A two-dimensional exciton near a dielectric interface

At the distance d = 0.5 begins a medium with 1/3 times the permittivity, so v = 1/r + 0.5/√(r² + 1). In excitonic units the relative motion in the continuum plane has H = −½∇² + V, with V = −v. Enclose E, the lowest level with angular momentum m = 1.

Bounds are rounded outwards (lower ones down, upper ones up), and coefficients so as to lower each tangent and raise the parabola. Gaps and percentages come from the printed numbers.

On radial functions, with measure r dr, H = −½(d²/dr² + (1/r)d/dr) + 0.5/r² + V. Near 0, v ≈ 1/r + 0.5, and far out v ≈ 1.5/r − 0.25/r³. Since V ≥ −1.5/r, the Coulomb level with no nodes, n = 3/2, gives E ≥ −1.5²/(2·1.5²) = −1/2. V is convex in 1/r, so it lies above its tangent at r = 1.7, −0.0652 − 1.321/r. Hence E ≥ −0.0652 − 1.321²/(2·1.5²) ≥ −0.453. V is concave in r², so it lies below the parabola −0.753 + 0.02917r² that touches at r = 2.9. Its frequency is ω = √0.05834, so E ≤ −0.753 + 2ω ≤ −0.269.

The positive function ψ = r (r + 0.75)^(0.195) exp(−0.93r) has
  Hψ/ψ = V − 0.43245 + 1.005/r + 0.57135/(r + 0.75) + 0.0784875/(r + 0.75)².
Interval arithmetic shows that this exceeds −0.439 everywhere, so by Barta's theorem E does too.
Some values, each from the unrounded v:
r | r·v | V | tangent | parabola | Hψ/ψ
0.07 | 1.03 | −14.8 | −18.9 | −0.753 | −0.0463
0.2 | 1.10 | −5.49 | −6.67 | −0.752 | −0.209
0.6 | 1.26 | −2.10 | −2.27 | −0.742 | −0.387
1 | 1.35 | −1.35 | −1.39 | −0.724 | −0.429
2 | 1.45 | −0.724 | −0.726 | −0.636 | −0.435
3 | 1.47 | −0.491 | −0.506 | −0.490 | −0.431
6 | 1.49 | −0.249 | −0.285 | 0.297 | −0.427
10 | 1.50 | −0.150 | −0.197 | 2.16 | −0.428

Temple's E ≥ ⟨H⟩ − variance/(ρ − ⟨H⟩) needs a floor ρ under all but one level of m = 1. The tangent at r = 4.3, with n = 5/2, gives −0.0059 − 1.463²/(2·2.5²) ≥ −0.1772. That is used as ρ. The trial φ = r (1 + (13/30)r)exp(−1.1r) has Hφ = r (23/150 − (1573/6000)r)exp(−1.1r) + (V + 1/r)φ, so ⟨H⟩ ≈ 0.37875 − 0.80867 = −0.42992, the first term being kinetic, with variance 1.06e-4. Subtracting 1.06e-4/0.253 gives E ≥ −0.4304.

Lehmann's and Ritz's bounds from r (1 + (α − 2/3)r)exp(−αr), with a geometric sequence of α chosen afresh in each row. The moments (uncertified) are Ritz's, and the variance is that of the mixture with the highest Temple bound. Gaps are relative to the binding at the best upper bound.
functions | first α | ratio | ⟨r⟩ | ⟨v⟩ | variance | lower | upper | gap/binding | seconds, given the α
1 | 1.1 | – | 2.24 | 0.809 | 1.1e-4 | −0.43035 | −0.42992 | 0.0010 | 0.01
2 | 1 | 1.3 | 2.30 | 0.794 | 1.2e-5 | −0.430273 | −0.430229 | 1.0e-4 | 0.01
3 | 1 | 1.5 | 2.31 | 0.794 | 1.4e-6 | −0.4302427 | −0.4302372 | 1.3e-5 | 0.01
5 | 1 | 1.3 | 2.31 | 0.794 | 1.9e-7 | −0.43023761 | −0.43023738 | 5.3e-7 | 0.02

So −0.43023761 ≤ E ≤ −0.43023738. Half of the variance comes from r < 4.3 with one function, and from r < 6.0 with 5. Relative to the binding energy, the earlier lower bounds fall short of the best upper one by 16% (Coulomb), 5.3% (tangent) and 2.0% (Barta).

Some low levels:
m, level | tangent | parabola | lower | upper
0, 1 | −2.49 | −0.865 | −2.44325 | −2.44324
1, 1 | −0.453 | −0.269 | −0.43024 | −0.43023
0, 2 | −0.453 | −0.1237 | −0.39626 | −0.39625
2, 1 | −0.1772 | −0.1237 | −0.17457 | −0.17456
1, 2 | −0.1772 | −0.0697 | −0.16559 | −0.16558
0, 3 | −0.1772 | −0.0447 | −0.15671 | −0.15670
So 2p lies at least 0.0339 below 2s, with which 1/r makes it degenerate. The first two s levels' upper bounds give binding energies in the ratio 6.2, against 9 for 1/r.